A Schur complement for Rydberg atoms with blockade on a graph of eight sites and ten bonds

The bonds ⟨ij⟩ are 1–2, 1–3, 2–4, 3–5, 3–6, 4–5, 4–6, 5–7, 6–8, 7–8. Each atom is 0 or 1 (excited, at energy δ), and bonded atoms are never both excited. Each allowed flip has amplitude −g. Enclose the lowest eigenvalue E₀ for
  (a) g = 1; δ = 2
  (b) g = 3; δ = 4
  (c) g = 1; δ = 2 on sites 1, 2, 7, 8 and 1 elsewhere

Bounds, including intermediate ones, are rounded outwards (lower ones down, upper ones up). Percentages come from the rounded numbers as printed.

(a) No off-diagonal element is positive, so by Perron–Frobenius some ground state is nonnegative and has every symmetry. Up to the site permutations (1 7 2 8)(3 5 4 6) and (1 2)(3 4), the amplitudes (with their weights) are ψ₁ on 00000000 (1), ψ₂ on 10000000 (4), ψ₃ on 00100000 (4), ψ₄ on 10010000 (4), ψ₅ on 10001000 (8), ψ₆ on 10000010 (4), ψ₇ on 00110000 (2), ψ₈ on 10010010 (8), ψ₉ on 10001100 (4). The weight w counts the configurations that share an amplitude. H is symmetric for the squared norm Σ wψ², and ⟨H⟩ = Σ wψ(Hψ)/Σ wψ². On the amplitudes, H acts as
  (Hψ)₁ = −4ψ₂ − 4ψ₃
  (Hψ)₂ = −ψ₁ + 2ψ₂ − ψ₄ − 2ψ₅ − 2ψ₆
  (Hψ)₃ = −ψ₁ + 2ψ₃ − ψ₄ − 2ψ₅ − ψ₇
  (Hψ)₄ = −ψ₂ − ψ₃ + 4ψ₄ − 2ψ₈
  (Hψ)₅ = −ψ₂ − ψ₃ + 4ψ₅ − ψ₈ − ψ₉
  (Hψ)₆ = −2ψ₂ + 4ψ₆ − 2ψ₈
  (Hψ)₇ = −2ψ₃ + 4ψ₇ − 2ψ₉
  (Hψ)₈ = −ψ₄ − ψ₅ − ψ₆ + 6ψ₈
  (Hψ)₉ = −2ψ₅ − ψ₇ + 6ψ₉

Single out ψ₁, which has the lowest diagonal entry. Call its index a, and write Hₐₖ for the coefficient of ψₖ in (Hψ)ₐ. The block Q of the other amplitudes has no positive off-diagonal element. So for any positive vector u, it exceeds the diagonal matrix of the ratios dₖ = (Qu)ₖ/uₖ by a sum of squares. Eliminating those amplitudes then proves H ≥ E, if E is below every dₖ and Σₖ HₐₖHₖₐ/(dₖ − E) ≤ Hₐₐ − E. With u = (5, 4, 2, 2, 2, 2, 1, 1) the ratios are 0, 0, −3/2, −3/2, −2, −1, 0, 0, and E = −2.83 passes:
  4/(0 + 2.83) + 4/(0 + 2.83) ≤ 2.8269 ≤ 2.83.

With u = (14, 13, 5, 5, 5, 5, 2, 2) the ratios are 3/14, 6/13, −11/5, −11/5, −12/5, −2, −3/2, −3/2, and E = −2.67 passes:
  4/(3/14 + 2.67) + 4/(6/13 + 2.67) ≤ 2.6642 ≤ 2.67.

For an upper bound, ψ = (26, 9, 8, 3, 3, 3, 3, 1, 1) has Hψ = (−68, −23, −22, −7, −7, −8, −6, −3, −3) and ⟨H⟩ = (−1768 − 828 − 704 − 84 − 168 − 96 − 36 − 24 − 12)/(676 + 324 + 256 + 36 + 72 + 36 + 18 + 8 + 4) = −372/143 ≤ −2.6013. Second-order perturbation theory, Hₐₐ − Σₖ HₐₖHₖₐ/(Hₖₖ − Hₐₐ), gives −2 − 2 = −4, provably too low.

Hence −2.67 ≤ E₀ ≤ −2.6013, a gap of 2.6% of the trial energy's depth below the best unsymmetrized configuration (at 0). Numerically (uncertified) E₀ ≈ −2.6035, so the lower bound has 97% of the slack.

(b) Now
  (Hψ)₁ = −12ψ₂ − 12ψ₃
  (Hψ)₂ = −3ψ₁ + 4ψ₂ − 3ψ₄ − 6ψ₅ − 6ψ₆
  (Hψ)₃ = −3ψ₁ + 4ψ₃ − 3ψ₄ − 6ψ₅ − 3ψ₇
  (Hψ)₄ = −3ψ₂ − 3ψ₃ + 8ψ₄ − 6ψ₈
  (Hψ)₅ = −3ψ₂ − 3ψ₃ + 8ψ₅ − 3ψ₈ − 3ψ₉
  (Hψ)₆ = −6ψ₂ + 8ψ₆ − 6ψ₈
  (Hψ)₇ = −6ψ₃ + 8ψ₇ − 6ψ₉
  (Hψ)₈ = −3ψ₄ − 3ψ₅ − 3ψ₆ + 12ψ₈
  (Hψ)₉ = −6ψ₅ − 3ψ₇ + 12ψ₉

Single out ψ₁. With u = (17, 15, 7, 7, 7, 7, 3, 3) the ratios are −37/17, −8/5, −58/7, −58/7, −64/7, −52/7, −9, −9, and E = −9.49 passes:
  36/(−37/17 + 9.49) + 36/(−8/5 + 9.49) ≤ 9.4852 ≤ 9.49.

For an upper bound, ψ = (24, 10, 9, 4, 4, 4, 4, 2, 2) has Hψ = (−228, −92, −84, −37, −37, −40, −34, −12, −12) and ⟨H⟩ = (−5472 − 3680 − 3024 − 592 − 1184 − 640 − 272 − 192 − 96)/(576 + 400 + 324 + 64 + 128 + 64 + 32 + 32 + 16) = −3788/409 ≤ −9.2616. Second-order perturbation theory gives −9 − 9 = −18, provably too low.

Hence −9.49 ≤ E₀ ≤ −9.2616, a gap of 2.5% of the trial energy's depth below the best unsymmetrized configuration (at 0). Numerically E₀ ≈ −9.2822, so the lower bound has 91% of the slack.

(c) Now
  (Hψ)₁ = −4ψ₂ − 4ψ₃
  (Hψ)₂ = −ψ₁ + 2ψ₂ − ψ₄ − 2ψ₅ − 2ψ₆
  (Hψ)₃ = −ψ₁ + ψ₃ − ψ₄ − 2ψ₅ − ψ₇
  (Hψ)₄ = −ψ₂ − ψ₃ + 3ψ₄ − 2ψ₈
  (Hψ)₅ = −ψ₂ − ψ₃ + 3ψ₅ − ψ₈ − ψ₉
  (Hψ)₆ = −2ψ₂ + 4ψ₆ − 2ψ₈
  (Hψ)₇ = −2ψ₃ + 2ψ₇ − 2ψ₉
  (Hψ)₈ = −ψ₄ − ψ₅ − ψ₆ + 5ψ₈
  (Hψ)₉ = −2ψ₅ − ψ₇ + 4ψ₉

Single out ψ₁. With u = (13, 16, 6, 6, 5, 8, 3, 3) the ratios are −2/13, −5/8, −17/6, −17/6, −12/5, −11/4, −2/3, −8/3, and E = −3.05 passes:
  4/(−2/13 + 3.05) + 4/(−5/8 + 3.05) ≤ 3.0307 ≤ 3.05.

For an upper bound, ψ = (22, 7, 9, 3, 3, 2, 4, 1, 1) has Hψ = (−64, −21, −26, −9, −9, −8, −12, −3, −6) and ⟨H⟩ = (−1408 − 588 − 936 − 108 − 216 − 64 − 96 − 24 − 24)/(484 + 196 + 324 + 36 + 72 + 16 + 32 + 8 + 4) = −866/293 ≤ −2.9556. Second-order perturbation theory gives −2 − 4 = −6, provably too low.

Hence −3.05 ≤ E₀ ≤ −2.9556, a gap of 3.2% of the trial energy's depth below the best unsymmetrized configuration (at 0). Numerically E₀ ≈ −2.9644, so the lower bound has 91% of the slack.